Contact forces on a line: energy bounds for AABBC with masses 1 : 4 : 4

Particles on a continuous line, at zero total momentum, have H = Σpᵢ²/2mᵢ − Σgᵢⱼ δ(xᵢ − xⱼ), with ħ = 1, masses m_A = 1, m_B = 4 and m_C = 4, and couplings g_AA = −1, g_AB = 1, g_AC = 3, g_BB = 0 and g_BC = 1. Like particles are bosons. Bound the bottom E of the spectrum of AABBC, and test its stability.

Bounds given as decimals are rounded outwards (lower ones down, upper ones up), and decimal values of ε down. Percentages come from the printed numbers.

Pairs. If the kinetic energy is shared out as Σaᵢⱼpᵢⱼ², with pᵢⱼ conjugate to xᵢ − xⱼ, each attractive pair contributes at least −g²/4a. With μ the reduced mass, the naive a = 1/(8μ) drops the pairs' overall motion, and Hall and Post's a = (mᵢ + mⱼ)/(2μΣm) does not. Their optimized version also mixes spectators' momenta into each pᵢⱼ (particles are numbered alphabetically). Percentages are gaps to the best upper bound, relative to its size.
The attractive pairs AB, AC and BC get a = (5/32, 5/32, 1/16) and E ≥ 4 × (−8/5) + 2 × (−72/5) + 2 × (−4) = −216/5 (194%), or a = (25/112, 25/112, 1/7) and E ≥ 4 × (−28/25) + 2 × (−252/25) + 2 × (−7/4) = −1407/50 (91%). With p₁₃ = (p₁ − p₃)/2 − (36/239)p₂ − (47/478)p₄ − (22/239)p₅, p₁₅ = (p₁ − p₅)/2 − (131/360)p₂ − (103/360)(p₃ + p₄) and p₃₅ = (p₃ − p₅)/2 − (59/272)(p₁ + p₂) − (7/34)p₄, the shares can be a = (0.1766, 0.4692, 0.1364), rounded down, and E ≥ −18.92 (29%).

Orderings. Cut space into the orderings of the particles, and split each contact's g into shares y and y′ for the two orderings that meet there. In one ordering, give the particles numbers u that step up by y from left to right. Completing the squares |∂ᵢΨ + 2mᵢuᵢΨ|², with Σmu shifted to 0, absorbs those shares and leaves the energy ε = −2[Σmu² − (Σmu)²/Σm], so E ≥ min ε. One choice is y = g/2. Another is Barta's, 2mᵢuᵢ = −∂ᵢ ln ψ for ψ = exp(−Σκᵢⱼ|xᵢ − xⱼ|) with κ = μg, and then ε is ψ's local energy. Mirror images are counted together.
Here κ = −1/2 (AA), 4/5 (AB), 12/5 (AC), 0 (BB) and 2 (BC).
ordering | ε for y = g/2 | 2mu from ψ | its ε
AABBC | −61/28 | −7/2, −9/2, −2/5, −2/5, 44/5 | −25.97
AABCB | −173/28 | −7/2, −9/2, −2/5, 24/5, 18/5 | −20.77
AACBB | −285/28 | −7/2, −9/2, 4/5, 18/5, 18/5 | −19.57
ABABC | −89/7 | −7/2, −2, −29/10, −2/5, 44/5 | −20.53
ABACB | −257/7 | −7/2, −2, −29/10, 24/5, 18/5 | −15.33
ABBAC | −167/7 | −7/2, −2, −2, −13/10, 44/5 | −353/20
ABBCA | −35/4 | −7/2, −2, −2, 4, 7/2 | −61/4
ABCAB | −965/28 | −7/2, −2, 0, 19/10, 18/5 | −201/20
ABCBA | −8 | −7/2, −2, 0, 2, 7/2 | −53/4
ACABB | −255/7 | −7/2, −4, 3/10, 18/5, 18/5 | −11.41
ACBAB | −517/28 | −7/2, −4, 2, 19/10, 18/5 | −241/20
BAABC | −125/28 | −18/5, −19/10, −29/10, −2/5, 44/5 | −17.33
BAACB | −573/28 | −18/5, −19/10, −29/10, 24/5, 18/5 | −12.13
BABAC | −271/7 | −18/5, −19/10, −2, −13/10, 44/5 | −289/20
BACAB | −73 | −18/5, −19/10, 0, 19/10, 18/5 | −137/20
BBAAC | −349/28 | −18/5, −18/5, −3/10, −13/10, 44/5 | −13.81
Halving is limited by BACAB, where u = (0, 1/2, 2, 7/2, 4) and E ≥ −2[185/2 − 28²/14] = −73 (397%). Barta's choice is limited by AABBC, and gives E ≥ −25.97 (77%).

Best shares. Maximizing min ε, with y + y′ ≥ g at each contact, is a convex problem, whose solution is rounded here. The last column compares its multipliers with the orderings' probabilities in the best one-term trial state, each rounded so that they add up to 1.
ordering | y | ε | probability
AABBC | −0.5, 1.709, 0, 0.883 | −14.95 | 0.052 / 0.037
AABCB | −0.5, 1.748, 0.566, 0.117 | −14.95 | 0.080 / 0.069
AACBB | −0.5, 1.959, 0.434, 0 | −14.95 | 0.090 / 0.079
ABABC | 1.08, −0.709, 1.157, 0.875 | −14.95 | 0.052 / 0.042
ABACB | 1.124, −0.748, 1.718, 0.125 | −14.94 | 0.077 / 0.078
ABBAC | 1.189, 0, −0.157, 1.497 | −14.94 | 0.056 / 0.047
ABBCA | 1.378, 0, 0.659, 1.503 | −14.95 | 0.124 / 0.118
ABCAB | 1.34, 0.347, 1.282, −0.467 | −14.95 | 0.089 / 0.106
ABCBA | 1.467, 0.341, 0.341, 1.467 | −14.94 | 0.070 / 0.072
ACABB | 1.251, 1.041, 0.111, 0 | −14.95 | 0.069 / 0.074
ACBAB | 1.383, 0.653, 0.889, −0.378 | −14.96 | 0.079 / 0.087
BAABC | −0.08, −0.5, 1.327, 0.866 | −14.96 | 0.030 / 0.031
BAACB | −0.124, −0.5, 1.874, 0.134 | −14.95 | 0.044 / 0.058
BABAC | −0.189, 0.623, −0.327, 1.617 | −14.94 | 0.034 / 0.034
BACAB | −0.34, 1.126, 1.126, −0.34 | −14.96 | 0.025 / 0.039
BBAAC | 0, 0.377, −0.5, 1.749 | −14.95 | 0.029 / 0.029
So E ≥ −14.96, and with six decimals in y, E ≥ −14.95 (1.7%, 0.1 s).

Upper bounds. The state exp(−Σ c × gap between neighbours) is continuous if each rate c depends only on the two groups that the gap separates, and an ordering then has weight Π1/c, as does its mirror image.
Barta's ψ has c = 7/2 (A|ABBC), 18/5 (B|AABC), 44/5 (C|AABB), 8 (AA|BBC), 11/2 (AB|ABC), 15/2 (AC|ABB), 36/5 (BB|AAC) and 42/5 (BC|AAB), and the weighted mean of its unrounded ε gives E ≤ −14.24. Rates (3.4, 4.6, 8.6, 7.3, 6.4, 7.8, 7.5, 8.7) give −14.60, and a sum of six such terms gives −14.70 (8.3 s).

Result. The same method bounds the fragments, whose energies are the break-up thresholds. For the whole cluster, −14.95 ≤ E ≤ −14.70. The thresholds obey E(AABC) ≥ −10.34, E(ABBC) ≥ −9.09, E(ABC) + E(AB) ≥ −6.60 and E(AAC) + E(BB) ≥ −6.25, and the rest are no lower than the last, so AABBC is stable by at least 4.3.